Relaxation rate of a birth–death process with self-repressed production

A count n = 0, 1, 2, … rises by one at rate b(n) = 2n(n − 1) + 20/(n + 6) (pairwise autocatalysis + self-repressed production) and falls by one at rate d(n) = 0.25n + 0.5n(n − 1) + 0.2n(n − 1)(n − 2) (decay + pairwise competition + three-body loss). Bound the generator's gap Δ, with no cut-off on n.

Bounds are rounded outwards (lower ones down, upper ones up), and the constant B in Hardy's inequality is rounded up. Percentages come from the printed bounds.

For any observable f, the differences f(n+1) − f(n) decay under a tridiagonal matrix whose row n is −d(n), a(n) = b(n) + d(n+1), −b(n+1). Constants drop out, so its lowest level is Δ. A positive trial vector with successive ratios v(n) gives Chen's Barta-type bound Δ ≥ inf κ(n), κ = a(n) − d(n)/v(n−1) − b(n+1)v(n).
With v = 1, κ = (12n⁴ + 84n³ − 427n² − 2959n + 610)/[20(n + 6)(n + 7)], and runs 61/84, −67/28, −4.27, −4.93, −4.37, −2.60, …. Its least value is at n = 3, and gives no bound.

From π(n+1)/π(n) = b(n)/d(n+1), the equilibrium π runs 0.0026, 0.034, 0.065, 0.086, 0.104, 0.116, 0.120, 0.114, 0.100, 0.082, 0.062, 0.044, 0.029, 0.018, 0.011, 0.0060, 0.0032, …, with median 6. Hardy's inequality gives Δ ≥ 1/(4B), where B is the largest product of a tail's probability and the resistance Σ1/(πb) between it and the median. From the unrounded π, the largest on each side are 0.03695 × 13.93 for n ≤ 1 and 0.3585 × 0.2381 for n ≥ 8. So Δ ≥ 1/(4 × 0.515) ≥ 0.485.

To force κ ≥ x, take p(n) = b(n+1)v(n) from the pivots p(n) = a(n) − x − b(n)d(n)/p(n−1). Long values of b, d and a are shown to five digits, but used unrounded:
n | b | d | a | p at x = 1.7, rounded down | at 1.71, up
0 | 10/3 | 0 | 43/12 | 1.883 | 1.874
1 | 20/7 | 0.25 | 61/14 | 2.277 | 2.266
2 | 6.5 | 1.5 | 11.45 | 5.468 | 5.438
3 | 128/9 | 4.95 | 1171/45 | 11.44 | 11.37
4 | 26 | 11.8 | 49.25 | 20.73 | 20.56
5 | 460/11 | 23.25 | 1811/22 | 33.71 | 33.32
6 | 185/3 | 40.5 | 1517/12 | 50.62 | 49.76
7 | 1112/13 | 64.75 | 11878/65 | 71.62 | 69.73
8 | 794/7 | 97.2 | 252.48 | 96.83 | 92.66
9 | 436/3 | 139.05 | 2021/6 | 126.4 | 117.1
10 | 181.25 | 191.5 | 437 | 160.7 | 138.9
11 | 3760/17 | 255.75 | 9421/17 | 200.4 | 145.3
12 | 2386/9 | 333 | 689.56 | 247.3 | 80.27
13 | 5948/19 | 424.45 | 844.35 | 305.3 | −812.7
14 | 365 | 531.3 | 1019.75 | 382.8 | –
15 | 8840/21 | 654.75 | 25556/21 | 495.2 | –
16 | 5290/11 | 796 | 63235/44 | – | –
As p(15) ≥ b(16), continue with v = 1. Then κ(16 + j) − 1.7 ≥ (12j⁴ + 852j³ + 22003j² + 242967j + 957246)/[20(j + 22)(j + 23)] ≥ 0, so Δ ≥ 1.7. The pivot −812.7 shows that a finite block has a level at or below 1.71, so Δ ≤ 1.71.

The same two tests, with x optimized:
pivots kept | tail v | Δ ≥ | Δ ≤ | width over the best upper bound | seconds
3 | 1 | none | 2.57 | – | 0.2
6 | 1 | none | 1.95 | – | 0.2
9 | 1 | 1.08 | 1.770 | 41% | 0.1
12 | 1 | 1.678 | 1.717 | 2.3% | 0.2
15 | 1 | 1.7007 | 1.7046 | 0.23% | 0.2
18 | 1 | 1.70227 | 1.70260 | 0.019% | 0.2
21 | 1 | 1.70236 | 1.70240 | 0.0023% | 0.2

So 1.70236 ≤ Δ ≤ 1.70240, a width of 0.0023% of the upper bound. Hardy reaches 28% of that bound. The test function n has ⟨b⟩/Var n ≈ 93.89/10.25, about 5.38 times that bound (uncertified).